Building a superpotential for the field of a Gaussian charge, one function at a time

In the continuum in three dimensions, H = −½∇² + V(r) in atomic units, with V(r) = −erf(0.5r)/r. Bound the lowest level E with ℓ = 2 and with ℓ = 4 by factorizing H. Errors are relative to the binding energy.

Bounds are rounded outwards (lower ones down, upper ones up). Errors come from the printed numbers, unless stated otherwise; those marked "under" are worst cases, rounded up.

For ℓ = 2 and any φ(r), let A = d/dr − 3/r + φ. On reduced radial functions H = ½A†A + L, where L = V + ½(φ′ + 6φ/r − φ²), so E ≥ inf L (Barta), as A†A ≥ 0. If the solution of Au = 0 has a finite norm and energy, it gives the upper bound ⟨L⟩. Maximizing inf L is a convex problem. Of 27 candidate terms, each step adds the one that does best and can be rounded and proved in interval arithmetic, with near ties going to the shorter formula. A few of the others, picked by rank, are compared with it, using unrounded and uncertified optima. The tables give each step's bounds, L at a few radii, and the time to round and prove the lower bound. Errors are measured from the middle of the node count's interval.

1. Alone, a constant leaves an error of 0.42%. Using 1/(50 + r) instead would make it 14 times as large, and using e^(−0.02r) instead would make it 16 times as large. With φ = 1/3, L = 1/r − 1/18 − erf(0.5r)/r ≥ −0.05556, tightest at r = ∞. Here u = r³ exp(−r/3).
2. Adding e^(−0.5r) removes 8.7% of the error. That gain would be 9.6% as large with r e^(−0.5r), under 1% with r/(4 + r²) and under 1% with 1/(2 + r). With φ = 0.3332 − 0.02e^(−0.5r), L = 0.9996/r − 0.05551112 − erf(0.5r)/r − 0.06e^(−0.5r)/r + 0.011664e^(−0.5r) − 0.0002e^(−r) ≥ −0.05554, tightest at r ≈ 5.0 and 15. Here u = r³ exp(−0.3332r − 0.04e^(−0.5r)).
3. Adding r e^(−0.25r²) removes 62% of the error. That gain would be 28% as large with r e^(−0.5r), 7.8% with r/(4 + r²) and 5.6% with 1/r. With φ = 0.33226 − 0.077e^(−0.5r) − 0.062r e^(−0.25r²), L = 0.99678/r − 0.0551983538 − erf(0.5r)/r − 0.231e^(−0.5r)/r + 0.04483402e^(−0.5r) − 0.0029645e^(−r) − 0.217e^(−0.25r²) + 0.02060012r e^(−0.25r²) + 0.0155r²e^(−0.25r²) − 0.004774r e^(−0.25r(2 + r)) − 0.001922r²e^(−0.5r²) ≥ −0.05541, tightest at r ≈ 5.4 and 13.
4. Adding r e^(−0.04r²) removes 41% of the error. That gain would be 49% as large with r e^(−0.5r). With φ = 0.3319 − 0.1e^(−0.5r) − 0.048r e^(−0.25r²) + 0.00081r e^(−0.04r²), φ′ = 0.05e^(−0.5r) + 0.024(r² − 2)e^(−0.25r²) + 0.0000324(25 − 2r²)e^(−0.04r²) and L ≥ −0.055377, tightest at r ≈ 5.1 and 10.
5. Adding r/√(4 + r²) removes 38% of the error. That gain would be 90% as large with e^(−0.2r). With φ = 0.29 − 0.08e^(−0.5r) − 0.045r e^(−0.25r²) + 0.00122r e^(−0.04r²) + 0.04251r/√(4 + r²), φ′ = 0.04e^(−0.5r) + 0.0225(r² − 2)e^(−0.25r²) + 0.0000488(25 − 2r²)e^(−0.04r²) + 0.17004/(4 + r²)^(3/2) and L ≥ −0.055359, tightest at r ≈ 5.3, 9.0 and 17.

A validated node count gives −0.055329754 < E < −0.055329753.
step | lower | error | upper | error | L(3) | L(6.6) | L(10) | L(15) | L(20) | time
1 | −0.05556 | 0.42% | −0.055305 | 0.045% | −0.04426 | −0.05556 | −0.05556 | −0.05556 | −0.05556 | 10 ms
2 | −0.05554 | 0.38% | −0.055311 | 0.034% | −0.04622 | −0.05548 | −0.05551 | −0.05553 | −0.05553 | 40 ms
3 | −0.05541 | 0.15% | −0.05532903 | 0.0013% | −0.054482 | −0.055316 | −0.055374 | −0.055397 | −0.055358 | 80 ms
4 | −0.055377 | 0.085% | −0.05532913 | 0.0011% | −0.055258 | −0.055317 | −0.055376 | −0.055345 | −0.055292 | 0.1 s
5 | −0.055359 | 0.053% | −0.05532921 | 0.00098% | −0.055257 | −0.055332 | −0.055355 | −0.055357 | −0.055354 | 0.2 s

Refitting without one term multiplies the final unrounded error by 18 (a constant), 6.5 (e^(−0.5r)), 4.9 (r e^(−0.25r²)), 2.7 (r e^(−0.04r²)) and 1.7 (r/√(4 + r²)). At step 5 the dual optimum (uncertified), the lowest-energy distribution that these terms can't rule out, puts probabilities 0.012, 0.139, 0.539 and 0.310 at r ≈ 2.89, 5.16, 9.03 and 16.2. Its ⟨r⟩ ≈ 10.6 and ⟨V⟩ ≈ −0.110 compare with the true 10.6 and −0.110.

For ℓ = 4, L = V + ½(φ′ + 10φ/r − φ²).

1. Alone, a constant leaves an error of 0.000035%. Using 1/(100 + r) instead would make it 110000 times as large, and using e^(−0.01r) instead would make it 140000 times as large. With φ = 0.2, L = 1/r − 0.02 − erf(0.5r)/r ≥ −0.02, tightest at r = ∞. Here u = r⁵ exp(−0.2r).

A validated node count gives −0.0199999930 < E < −0.0199999929.
step | lower | error | upper | error | L(10) | L(19) | L(27) | L(36) | L(50) | time
1 | −0.02 | 0.000035% | −0.01999999289 | under 6×10⁻⁷% | −0.0200000000 | −0.0200000000 | −0.0200000000 | −0.0200000000 | −0.0200000000 | 5 ms

These factorizations alone put the excitation energy between 0.035329 and 0.035360.